Is Seidl's plan optimal for five particles with a Gaussian repulsion?

On a continuous line, the unit cells from x = 0 to 9 have constant densities ρ = A 0.1, B 0.3, C 0.7, D 0.95, E 0.95, F 0.95, G 0.65, H 0.3, J 0.1. Pairs at distance d repel with w = exp(−d²/4). V is the least mean repulsion of any plan, a joint distribution of the 5 positions with density ρ.

Bounds on V are rounded outwards (lower ones down, upper ones up), and percentages come from the printed numbers. Numbers after “at least” are rounded down, and those after “within” up, as is the constant κ.

With ∫xρ = 22.4 and ∫x²ρ ≈ 116.6667, the mean d² of a pair is at most (1/2)(116.6667 − 501.76/5) ≈ 8.1574, which would need a fixed centre of mass. As w is falling and convex in d², V ≥ 1.301.

The running totals of ρ are 0.1, 0.4, 1.1, 2.05, 3, 3.95, 4.6, 4.9, 5. Seidl's plan puts particles where they reach t, t + 1, t + 2, t + 3 and t + 4, for t uniform in (0, 1), moving linearly through
t | positions | repulsion, at the unrounded positions
0 | 0, 2.86, 3.95, 5, 6.08 | 3.116
0.05 | 0.5, 2.93, 4, 5.05, 6.15 | 3.240
0.1 | 1, 3, 4.05, 5.11, 6.23 | 3.435
0.4 | 2, 3.32, 4.37, 5.42, 6.69 | 3.783
0.6 | 2.29, 3.53, 4.58, 5.63, 7 | 3.766
0.9 | 2.71, 3.84, 4.89, 5.95, 8 | 3.405
0.95 | 2.79, 3.89, 4.95, 6, 8.5 | 3.226
1 | 2.86, 3.95, 5, 6.08, 9 | 3.101
Integrating over t gives V ≤ 3.5523. The plan would be optimal if w were convex in d, but w is concave below d ≈ 1.41. The tangent at d = 2.25 stays under w down to 0, and using it on that stretch makes w convex and gives V ≥ 3.2413. The two differ because neighbours come within 1.06.

A plan on cell centres becomes a continuous one, with the same distances, when all particles slide together across their cells. This one gives V ≤ 3.640:
probability | cells | d | repulsion, rounded
0.05 | ACEEG | 2, 4, 4, 6, 2, 2, 4, 0, 2, 2 | 2.8945
0.05 | ADDFG | 3, 3, 5, 6, 0, 2, 3, 2, 3, 1 | 2.9382
0.05 | BDDFG | 2, 2, 4, 5, 0, 2, 3, 2, 3, 1 | 3.4814
0.25 | BDEFG | 2, 3, 4, 5, 1, 2, 3, 1, 2, 1 | 3.6711
0.05 | CCEFG | 0, 2, 3, 4, 2, 3, 4, 1, 2, 1 | 3.9087
0.15 | CDEFG | 1, 2, 3, 4, 1, 2, 3, 1, 2, 1 | 4.4480
0.3 | CDEFH | 1, 2, 3, 5, 1, 2, 4, 1, 3, 2 | 3.6711
0.05 | CDFFJ | 1, 3, 3, 6, 2, 2, 5, 0, 3, 3 | 2.9382
0.05 | CEEGJ | 2, 2, 4, 6, 0, 2, 4, 2, 4, 2 | 2.8945

For a lower bound, take any plan and round each coordinate up or down at random, independently and without bias, to a mesh of spacing h. That adds a variance of h²/6 on average, so if w″ ≤ κ the repulsion rises by at most κh²/6 for each pair, or 5κh²/3 in all. Here w″ peaks at d² = 6, and κ = 0.224 suffices. Whatever the plan, each cell's weight goes equally to its ends, giving node occupations m. So for any potential u on the nodes, the rounded plan costs at least the mesh bound, Σmu + min(repulsion − Σu), minimized over all their configurations. For h = 1, with an optimal u rounded:
x = 0, 1, 2, 3, 4, 5, 6, 7, 8, 9: m = 0.05, 0.2, 0.5, 0.825, 0.95, 0.95, 0.8, 0.475, 0.2, 0.05; u = 0, 0.354, 0.941, 1.703, 2.158, 2.158, 1.703, 0.941, 0.354, 0
Rounded down, Σmu is 7.9266 and the minimum is −4.4197, with particles at 2, 3, 5, 5 and 7.

Finer meshes, with upper bounds from sliding plans across cells of side h (the best of which stands for V in gap/V), give
h | nodes | mesh bound | 5κh²/3, rounded up | V ≥ | V ≤ | gap/V | time
1 | 10 | 3.506 | 0.374 | 3.132 | 3.640 | 14% | 0.03 s
1/2 | 19 | 3.526 | 0.094 | 3.432 | 3.567 | 3.8% | 0.09 s
1/4 | 37 | 3.538 | 0.024 | 3.514 | 3.548 | 0.96% | 1 s
1/8 | 73 | 3.5408 | 0.0059 | 3.5349 | 3.5432 | 0.23% | 24 s

In the finest mesh plan, particles can coincide, and the centre of mass has variance 0.14, against 0.20 in Seidl's. A particle's mean distance to its nearest neighbour, by its cell, is (uncertified)
cell | A | B | C | D | E | F | G | H | J
Seidl's plan | 2.43 | 1.66 | 1.18 | 1.05 | 1.05 | 1.05 | 1.21 | 1.71 | 2.49
mesh plan | 2.52 | 1.92 | 0.98 | 0.81 | 0.78 | 0.82 | 1.05 | 1.95 | 2.56

The best of these bounds are 3.5349 ≤ V ≤ 3.5432, so Seidl's plan is too high by at least 0.25%. Changing the range in w = exp(−d²/s), and taking the better of the mesh h = 1/8 and the bounds from Seidl's plan:
s | V ≥ | V ≤ | Seidl's plan | which is
0.25 | 0.02780 | 0.02781 | 0.02781 | optimal, as the tangent at d = 0.57 leaves w unchanged at all its distances
1 | 0.9947 | 0.9998 | 0.9998 | within 0.52%, but not proved optimal
9 | 5.4327 | 5.4379 | 5.4846 | too high by at least 0.85%
36 | 8.18687 | 8.18918 | 8.25554 | too high by at least 0.81%